A wire network of nine cells at flux 3/8 per square

1 1 2 2 ·
3 4 4 5 5
6 7 7 8 9

Equal digits mark the unit squares of one cell, and thin wires follow the cells' outlines. With f = 3/8 flux quanta per square, bound the lowest eigenvalue λ of (−i d/ds − a)², where a is the vector potential along a wire and junctions are Kirchhoff. In a superconductor, λ sets the Little–Parks shift of Tc.

Bounds are rounded outwards (lower ones down, upper ones up). Percentages come from the printed bounds.

From the picture's lower left corner, the junctions are at A(2, 3), B(0, 2), C(1, 2), D(2, 2), E(3, 2), F(4, 2), G(0, 1), H(1, 1), I(3, 1), J(4, 1), K(5, 1), L(1, 0), M(3, 0), N(4, 0). A ring of length P whose flux is δ from an integer costs at least (2πδ/P)². Share out each wire's kinetic energy among rings:

cells enclosed | wires | P | flux | level | share | share×level ≥
3 | BC BG CH GH | 4 | 3/8 | 9π²/256 | 1/4 | 0.0867
7 | HI HL IM LM | 6 | 3/4 | π²/144 | 1/4 | 0.0171
9 | JK JN KN | 4 | 3/8 | 9π²/256 | 1/4 | 0.0867
1, 2 | AB AF BC CD DE EF | 10 | 3/2 | π²/100 | 1/2 | 0.0493
2, 5 | AD AF DE EI FK IJ JK | 10 | 3/2 | π²/100 | 1/2 | 0.0493
1, 3, 6 | AB AD BG CD CH GL HL | 10 | 3/2 | π²/100 | 1/2 | 0.0493
3, 6, 7 | BC BG CH GL HI IM LM | 10 | 3/2 | π²/100 | 1/4 | 0.0246
5, 8, 9 | EF EI FK IM KN MN | 8 | 3/2 | π²/64 | 1/2 | 0.0771
6, 7, 8 | GH GL HI IJ JN LM MN | 10 | 3/2 | π²/100 | 1/4 | 0.0246
7, 8, 9 | HI HL IJ JK KN LM MN | 10 | 3/2 | π²/100 | 1/4 | 0.0246

No wire's shares may exceed 1 in all, and each wire collects share×level from every ring through it. The phase θ is for later.

wire | cells beside it | ℓ | θ = 2πf∫x dy | share used | cost per probability
AB | 1 | 3 | 0 | 1 | 0.0493 + 0.0493 = 0.0986
AD | 1, 2 | 1 | −3π/2 | 1 | 0.0493 + 0.0493 = 0.0986
AF | 2 | 3 | −3π | 1 | 0.0493 + 0.0493 = 0.0986
BC | 1, 3 | 1 | 0 | 1 | 0.0867 + 0.0493 + 0.0246 = 0.1606
BG | 3 | 1 | 0 | 1 | 0.0867 + 0.0493 + 0.0246 = 0.1606
CD | 1, 4 | 1 | 0 | 1 | 0.0493 + 0.0493 = 0.0986
CH | 3, 4 | 1 | −3π/4 | 1 | 0.0867 + 0.0493 + 0.0246 = 0.1606
DE | 2, 4 | 1 | 0 | 1 | 0.0493 + 0.0493 = 0.0986
EF | 2, 5 | 1 | 0 | 1 | 0.0493 + 0.0771 = 0.1264
EI | 4, 5 | 1 | −9π/4 | 1 | 0.0493 + 0.0771 = 0.1264
FK | 5 | 2 | −15π/4 | 1 | 0.0493 + 0.0771 = 0.1264
GH | 3, 6 | 1 | 0 | 1/2 | 0.0867 + 0.0246 = 0.1113
GL | 6 | 2 | 0 | 1 | 0.0493 + 0.0246 + 0.0246 = 0.0985
HI | 4, 7 | 2 | 0 | 1 | 0.0171 + 0.0246 + 0.0246 + 0.0246 = 0.0909
HL | 6, 7 | 1 | −3π/4 | 1 | 0.0171 + 0.0493 + 0.0246 = 0.0910
IJ | 5, 8 | 1 | 0 | 1 | 0.0493 + 0.0246 + 0.0246 = 0.0985
IM | 7, 8 | 1 | −9π/4 | 1 | 0.0171 + 0.0246 + 0.0771 = 0.1188
JK | 5, 9 | 1 | 0 | 1 | 0.0867 + 0.0493 + 0.0246 = 0.1606
JN | 8, 9 | 1 | −3π | 1/2 | 0.0867 + 0.0246 = 0.1113
KN | 9 | 2 | −15π/4 | 1 | 0.0867 + 0.0771 + 0.0246 = 0.1884
LM | 7 | 2 | 0 | 1 | 0.0171 + 0.0246 + 0.0246 + 0.0246 = 0.0909
MN | 8 | 1 | 0 | 1 | 0.0771 + 0.0246 + 0.0246 = 0.1263

The cheapest wire bounds the whole, so λ ≥ 0.0909, set by HI and LM. From above, London's trial state has constant modulus. If its phase winds (1, 1, 0, 1, 1, 0, 1, 0, 0) times around the cells, its loop currents 2πj obey Kirchhoff's equations, with lengths as resistances and winding − flux as the source:

6j₁ − j₂ − j₃ − j₄ = 1 − 3/4
−j₁ + 6j₂ − j₄ − j₅ = 1 − 3/4
−j₁ + 4j₃ − j₄ − j₆ = −3/8
−j₁ − j₂ − j₃ + 6j₄ − j₅ − 2j₇ = 1 − 3/4
−j₂ − j₄ + 6j₅ − j₈ − j₉ = 1 − 3/4
−j₃ + 4j₆ − j₇ = −3/8
−2j₄ − j₆ + 6j₇ − j₈ = 1 − 3/4
−j₅ − j₇ + 4j₈ − j₉ = −3/8
−j₅ − j₈ + 4j₉ = −3/8

Thus j ≈ (0.04504, 0.06221, −0.09684, 0.05487, 0.02337, −0.11228, 0.02272, −0.11115, −0.11569), and Σj×(right side) ≈ 0.2155. Times 4π², over the total length 31, this gives λ ≤ 0.2745. The windings (1, 1, 0, 1, 1, 0, 1, 0, 1) give the next-lowest value, 0.3527.

Solving on each wire gives an exact count. The levels below k² number Σ⌊kℓ/π⌋ plus the negative pivots of the Hermitian matrix with diagonal Σ cot kℓ and off-diagonals −Σexp(iθ)/sin kℓ.

Here every kℓ is below π, so only the pivots count.

k | pivots, A to N | count
0.4271 | 2.79, 4.30, 5.24, 3.15, 4.74, 1.33, 2.94, 3.81, 4.12, 5.18, 0.831, 2.71, 1.72, 0.059 | 0
0.4272 | 2.79, 4.30, 5.24, 3.15, 4.74, 1.33, 2.94, 3.80, 4.12, 5.17, 0.824, 2.71, 1.70, −0.016 | 1

The count gives 0.182414 ≤ λ ≤ 0.182500. The rings reach 50% of that upper bound, and London's exceeds it by 50%.

The three methods at this and other fields:

flux f | rings' bound, best shares | λ | London's bound | windings
1/12 | 0.0442 | 0.103 to 0.104 | 0.119 | (0, 0, 0, 0, 0, 0, 0, 0, 0)
1/6 | 0.0866 | 0.194 to 0.195 | 0.241 | (0, 0, 0, 1, 0, 0, 0, 0, 0)
1/4 | 0.127 | 0.233 to 0.234 | 0.276 | (1, 0, 0, 0, 1, 0, 1, 0, 0)
1/3 | 0.0708 | 0.220 to 0.221 | 0.300 | (1, 0, 0, 1, 1, 0, 1, 0, 0)
3/8 | 0.0960 | 0.182414 to 0.182500 | 0.275 | (1, 1, 0, 1, 1, 0, 1, 0, 0)
5/12 | 0.0573 | 0.147 to 0.148 | 0.307 | (1, 1, 0, 1, 1, 0, 1, 0, 0)
1/2 | 0.0640 | 0.106 to 0.107 | 0.263 | (1, 1, 0, 1, 1, 1, 1, 0, 1)